Weighted clusters for the transverse-field Ising antiferromagnet on the triangle-decorated triakis triangular lattice, J = (1, 1, 1, 1, 1), h = 2

Spins 1/2 with Pauli matrices X, Y, Z sit on the infinite triakis triangular lattice with an extra site joined to both ends of every bond. Its 2D cell has twelve sites (A, B1, B2, C1 to C3, D1 to D6), and A(1,0) is A shifted by (1,0) cells. Each cell's 27 bonds form five symmetry classes:
class 1, J₁ = 1: A–A(1,0), A–A(0,1), A–A(1,−1) (original bonds, making a connected net)
class 2, J₂ = 1: A–C1, A–C1(1,0), A–C2, A–C2(0,−1), A–C3, A–C3(1,−1) (making a connected net)
class 3, J₃ = 1: A–B1, A–B1(−1,0), A–B1(0,−1), A–B2, A–B2(1,0), A–B2(0,1) (original bonds, making a connected net)
class 4, J₄ = 1: A–D1, A–D2, A–D3(−1,0), A–D4, A–D5(1,0), A–D6 (making six-arm stars)
class 5, J₅ = 1: B1–D2, B1–D3, B1–D4(0,1), B2–D1, B2–D5, B2–D6(0,−1) (making three-arm stars)
H = Σ J ZᵢZⱼ − h Σ Xᵢ counts each bond once, with h = 2. Bound the ground-state energy per site, e.

Bounds are rounded outwards (lower ones down, upper ones up). Gaps and percentages come from the printed numbers.

Let z₁, z₂, z₃, z₄, z₅ be the means of ⟨ZZ⟩ over each class and x(A), x(B), x(C), x(D) those of ⟨X⟩ over each letter's sites. Then e = 0.25 z₁ + 0.5 z₂ + 0.5 z₃ + 0.5 z₄ + 0.5 z₅ − (1/6)x(A) − (1/3)x(B) − 0.5 x(C) − x(D). A site's X term anticommutes with its half of its bonds, of norm 12 at an A site, 3 at a B site, 1 at a C site and 1 at a D site. Their squares add, so e ≥ −(1/12)√(2² + 12²) − (1/6)√(2² + 3²) − (1/4)√(2² + 1²) − (1/2)√(2² + 1²) ≥ −3.2918.

Any state bounds e from above. These repeat a unit along the given cell vectors, perhaps with commuting or disjoint gates on top, so that interval arithmetic can evaluate them on the infinite lattice.
optimized unit | repeated by | e ≤
24 unentangled spins | (1,0) (1,−2) | −2.1535
24 spins with 54 commuting gates exp(−iθSᶻSᶻ), one a bond, in local axes | (1,0) (1,−2) | −2.2028
one 16-site, one 4-site and four 1-site clusters | (1,0) (1,−2) | −2.1846
one 16-site, one 4-site and four 1-site clusters joined by three 4-site gates | (1,0) (1,−2) | −2.2027

For Anderson's cluster bound, spread one cell's total couplings, 3 for z₁, 6 for z₂, 6 for z₃, 6 for z₄, 6 for z₅, −2 for x(A), −4 for x(B), −6 for x(C) and −12 for x(D), over the matching terms in a cluster, to make an operator W. Averaged over its symmetry copies, ⟨W⟩ = 12e in the ground state, so e ≥ λ/12 for its lowest eigenvalue λ. The weights can be tuned, and other terms added with weights that cancel over equivalent places, since neither changes that average. These are five of 38 clusters tried with tuned weights, each the best trade-off of bound and simplicity in its size range, except IV, picked as a weaker contrast:
I, B1 with its six neighbours and one further site: B1, D2, A, A(1,0), A(0,1), D3, D4(0,1), C3(1,0)
II, B1 with its six neighbours and three further sites: B1, A, A(1,0), A(0,1), D2, D3, D4(0,1), C2, C1(1,0), C3(1,0)
III, a tetrahedron with seven of its 54 neighbours: A, B1, A(1,0), A(0,1), D3, C2, C1(1,0), C3(1,0), B2(0,1), D2, D4(0,1)
IV, a class-2 bond with nine of its 23 neighbours: A, C1, A(−1,0), B2, B1(−1,0), A(0,−1), A(−1,1), B1(0,−1), B2(0,1), D4, D6
V, B1 with its six neighbours and six further sites: B1, A, A(1,0), A(0,1), D2, D3, D4(0,1), C2, C1(1,0), C3(1,0), D1, D6(0,1), D5(2,0)

The table has certified lower bounds on e, with the number of free weights in brackets. The gap is from a row's best bound to the best trial state's energy, relative to that energy's magnitude, 2.2028.
cluster | sites | bonds by class | equal weights | tuned weights | added pair terms | added three-site terms | gap | seconds
I | 8 | 3+2+3+3+3 | −2.3500 | −2.2931 (6) | −2.2873 (23) | −2.2868 (104) | 3.8% | 2
II | 10 | 3+6+3+3+3 | −2.2858 | none free | none free | none free | 3.8% | 0.1
III | 11 | 3+6+5+3+3 | −2.3255 | −2.2843 (11) | −2.2813 (55) | not run | 3.6% | 6
IV | 11 | 5+2+10+2+2 | −2.5420 | −2.3069 (10) | −2.3002 (30) | not run | 4.4% | 3
V | 13 | 3+6+3+6+3 | −2.3149 | −2.2810 (2) | −2.2794 (4) | not run | 3.5% | 21
On V, tuned weights close 30% of the gap from −2.3149 and added pair terms 1.4%. The 10 sites of II beat the 11 of IV by 0.0144.

Number the sites of II from 1 to 10. Equal weights put 1 for z₁ on 2–3, 2–4, 3–4; 1 for z₂ on 2–8, 2–9, 3–9, 3–10, 4–8, 4–10; 2 for z₃ on 1–2, 1–3, 1–4; 2 for z₄ on 2–5, 3–6, 4–7; 2 for z₅ on 1–5, 1–6, 1–7; −2/3 for x(A) on 2, 3, 4; −4 for x(B) on 1; −2 for x(C) on 8, 9, 10; −4 for x(D) on 5, 6, 7. Interval Cholesky factorization proves W ≥ −27.4285, so e ≥ −2.2858.

The best lower bound is the table's entry for V with added pair terms, whose certificate isn't printed. So −2.2794 ≤ e ≤ −2.2028, which is 0.0493 to 0.1259 below the unentangled state's −2.1535.
uncertified mean | optimum of cluster V | best trial state | difference × coefficient in e
z₁ | −0.1831 | −0.2596 | −0.0191
z₂ | −0.2462 | −0.2124 | 0.0169
z₃ | −0.1603 | −0.0980 | 0.0312
z₄ | −0.2774 | −0.3004 | −0.0115
z₅ | −0.1702 | −0.1685 | 0.0009
x(A) | 0.7619 | 0.4336 | 0.0547
x(B) | 0.8732 | 0.8958 | −0.0075
x(C) | 0.9167 | 0.9164 | 0.0002
x(D) | 0.9300 | 0.9193 | 0.0107
The last column adds up to 0.0765, which differs from cluster V's gap of 0.0766 owing to rounding.

Retuning cluster III, without added terms, at other values of h gives these bounds, beside some of its uncertified means:
h | e ≥ | x(A) | x(B) | x(C) | x(D)
0.5 | −1.0586 | 0.44 | 0.60 | 0.72 | 0.73
1 | −1.4289 | 0.59 | 0.75 | 0.82 | 0.82
1.5 | −1.8428 | 0.71 | 0.83 | 0.88 | 0.88
2.5 | −2.7427 | 0.83 | 0.91 | 0.94 | 0.94
3 | −3.2119 | 0.87 | 0.93 | 0.96 | 0.96
4 | −4.1694 | 0.91 | 0.96 | 0.97 | 0.97
Used as a trial state at another h, the original ground state has energy e + (−(1/12)x(A) − (1/6)x(B) − 0.25 x(C) − 0.5 x(D))(h − 2), which can't be below that row's bound. Since e ≤ −2.2028, h = 4 gives (1/12)x(A) + (1/6)x(B) + 0.25 x(C) + 0.5 x(D) ≤ (−4.1694 + 2.2028)/(−2) ≤ 0.984 and h = 1 gives (1/12)x(A) + (1/6)x(B) + 0.25 x(C) + 0.5 x(D) ≥ (−1.4289 + 2.2028)/1 ≥ 0.773.